Sharing the kinetic energy among the terms of the potential −0.5/r^(3/2) − 1/r + 4 ln r + r⁶ in two dimensions

In the continuum in two dimensions, H = −∇² + V(r) (ħ = 1, mass ½), with V(r) = −0.5/r^(3/2) − 1/r + 4 ln r + r⁶. Bound the lowest level E for |m| = 1, |m| = 2 and |m| = 4 by splitting H into four one-term problems. Errors, in brackets, are relative to the kinetic energy.

Bounds are rounded outwards (lower ones down, upper ones up), and the scaled levels ε are rounded down. Errors come from the printed numbers.

Give each term a share x of T = −∇². The lowest level of a sum is at least the sum of the lowest levels, which by scaling are 0.0625ε/x³ for −0.5/r^(3/2), ε/x for −1/r, 4[ε − ½ ln(4/x)] for 4 ln r and x^(3/4) ε for r⁶. Each ε is the level for coefficients of unit size. It depends on λ, where the centrifugal term is (λ² − ¼)/r². For −1/r, ε = −1/(1 + 2λ)². Validated node counts bound ε from below in the other cases. The best shares make ⟨T⟩ equal in the pieces' own ground states. Next, λ²/r² can have its own shares y, so that a piece's kinetic part is proportional to x(−d²/dr² − 1/(4r²)) + yλ²/r², and its own λ is λ√(y/x). The best y make the pieces agree on ⟨1/r²⟩ too. Moments are uncertified, as is a piece's slack, which is its energy in the true state minus its lowest level. Errors are measured from the middle of the true level's interval.

For |m| = 1, λ = 1, and the true level has 2.8976 < E < 2.8977, ⟨T⟩ ≈ 6.15 and ⟨1/r²⟩ ≈ 3.33. With ε = −0.0178006, −1/9, 1.38618 and 6.29849, equal shares give −0.071 − 0.444 − 0.0005 + 2.227, or E ≥ 1.71 (19%), and ⟨T⟩ ≈ 0.854, 1.78, 8.00 and 6.68. Shares 0.153, 0.136, 0.332 and 0.379 give −0.311 − 0.817 + 0.567 + 3.042, or E ≥ 2.48 (6.8%), with ⟨T⟩ ≈ 6.09, 6.01, 6.02 and 6.02, and ⟨1/r²⟩ ≈ 4.55, 4.00, 3.50 and 2.63. With both kinds of share:
term | x | y | own λ | ε | level | ⟨1/r²⟩ | share of slack
−0.5/r^(3/2) | 0.04 | 0.216 | 2.3238 | −0.000289175 | −0.282 | 3.42 | 15%
−1/r | 0.069 | 0.181 | 1.6196 | −0.0556445 | −0.806 | 3.40 | 17%
4 ln r | 0.29 | 0.357 | 1.1095 | 1.4478 | 0.543 | 3.39 | 34%
r⁶ | 0.601 | 0.246 | 0.63978 | 4.86442 | 3.320 | 3.39 | 34%
This sums to E ≥ 2.77 (2.1%), so y removes 69% of the error. The radial function r exp(−½(r/b)²) has ⟨H⟩ ≈ 2/b² − 0.453201/b^(3/2) − 0.886227/b + 0.845569 + 4 ln b + 24b⁶. At b = 0.573 that is 6.0915 − 1.0449 − 1.5466 − 1.3819 + 0.8495, so E ≤ 2.968 (1.1%). The radial function r exp(−½(r/b)^1.9) has ⟨H⟩ ≈ 1.80701/b² − 0.426624/b^(3/2) − 0.849545/b + 1.02847 + 4 ln b + 34.258b⁶. At b = 0.541 that is 6.1740 − 1.0721 − 1.5703 − 1.4289 + 0.8589, so E ≤ 2.962 (1.0%).

For |m| = 2, λ = 2, and the true level has 8.9658 < E < 8.9659, ⟨T⟩ ≈ 9.06 and ⟨1/r²⟩ ≈ 1.47. With ε = −0.000628446, −0.04, 1.84437 and 10.8219, equal shares give −0.003 − 0.160 + 1.832 + 3.826, or E ≥ 5.49 (38%), and ⟨T⟩ ≈ 0.0302, 0.640, 8.00 and 11.5. Shares 0.0601, 0.0665, 0.221 and 0.6524 give −0.181 − 0.602 + 1.586 + 7.856, or E ≥ 8.65 (3.5%), with ⟨T⟩ ≈ 9.03, 9.05, 9.05 and 9.03, and ⟨1/r²⟩ ≈ 1.93, 1.81, 1.67 and 1.36. With both kinds of share:
term | x | y | own λ | ε | level | ⟨1/r²⟩
−0.5/r^(3/2) | 0.0083 | 0.0771 | 6.0956 | −0.00000146842 | −0.1605 | 1.48
−1/r | 0.019 | 0.0871 | 4.2822 | −0.0109319 | −0.5754 | 1.48
4 ln r | 0.12 | 0.273 | 3.0166 | 2.16231 | 1.6361 | 1.48
r⁶ | 0.8527 | 0.5628 | 1.6248 | 9.03667 | 8.0187 | 1.48
This sums to E ≥ 8.918 (0.53%), so y removes 85% of the error. The radial function r² exp(−½(r/b)^2.3) has ⟨H⟩ ≈ 4.01302/b² − 0.341341/b^(3/2) − 0.755016/b + 1.31323 + 4 ln b + 23.2582b⁶. At b = 0.665 that is 9.0746 − 0.6294 − 1.1354 − 0.3186 + 2.0114, so E ≤ 9.003 (0.41%).

For |m| = 4, λ = 4, and the true level has 21.2838 < E < 21.2839, ⟨T⟩ ≈ 17.2 and ⟨1/r²⟩ ≈ 0.818. With ε = −0.0000155487, −1/81, 2.39627 and 21.9019, equal shares give −0.00006 − 0.05 + 4.04 + 7.74, or E ≥ 11.7 (56%), and ⟨T⟩ ≈ 0.000746, 0.198, 8.00 and 23.2. Shares 0.0203, 0.0268, 0.116 and 0.8369 give −0.116 − 0.461 + 2.504 + 19.164, or E ≥ 21.09 (1.1%), with ⟨T⟩ ≈ 17.2, 17.2, 17.2 and 17.2, and ⟨1/r²⟩ ≈ 0.987, 0.955, 0.915 and 0.803. With both kinds of share:
term | x | y | own λ | ε | level | ⟨1/r²⟩
−0.5/r^(3/2) | 0.0019 | 0.0236 | 14.097 | −0.000000011585 | −0.1056 | 0.818
−1/r | 0.0052 | 0.0321 | 9.9383 | −0.00229448 | −0.4412 | 0.818
4 ln r | 0.045 | 0.139 | 7.0301 | 2.89284 | 2.5966 | 0.817
r⁶ | 0.9479 | 0.8053 | 3.6869 | 20.0067 | 19.2197 | 0.820
This sums to E ≥ 21.269 (0.086%), so y removes 92% of the error. The radial function r⁴ exp(−½(r/b)^2.6) has ⟨H⟩ ≈ 9.18314/b² − 0.26194/b^(3/2) − 0.642024/b + 1.86381 + 4 ln b + 31.506b⁶. At b = 0.731 that is 17.1853 − 0.4191 − 0.8783 + 0.6104 + 4.8073, so E ≤ 21.306 (0.13%).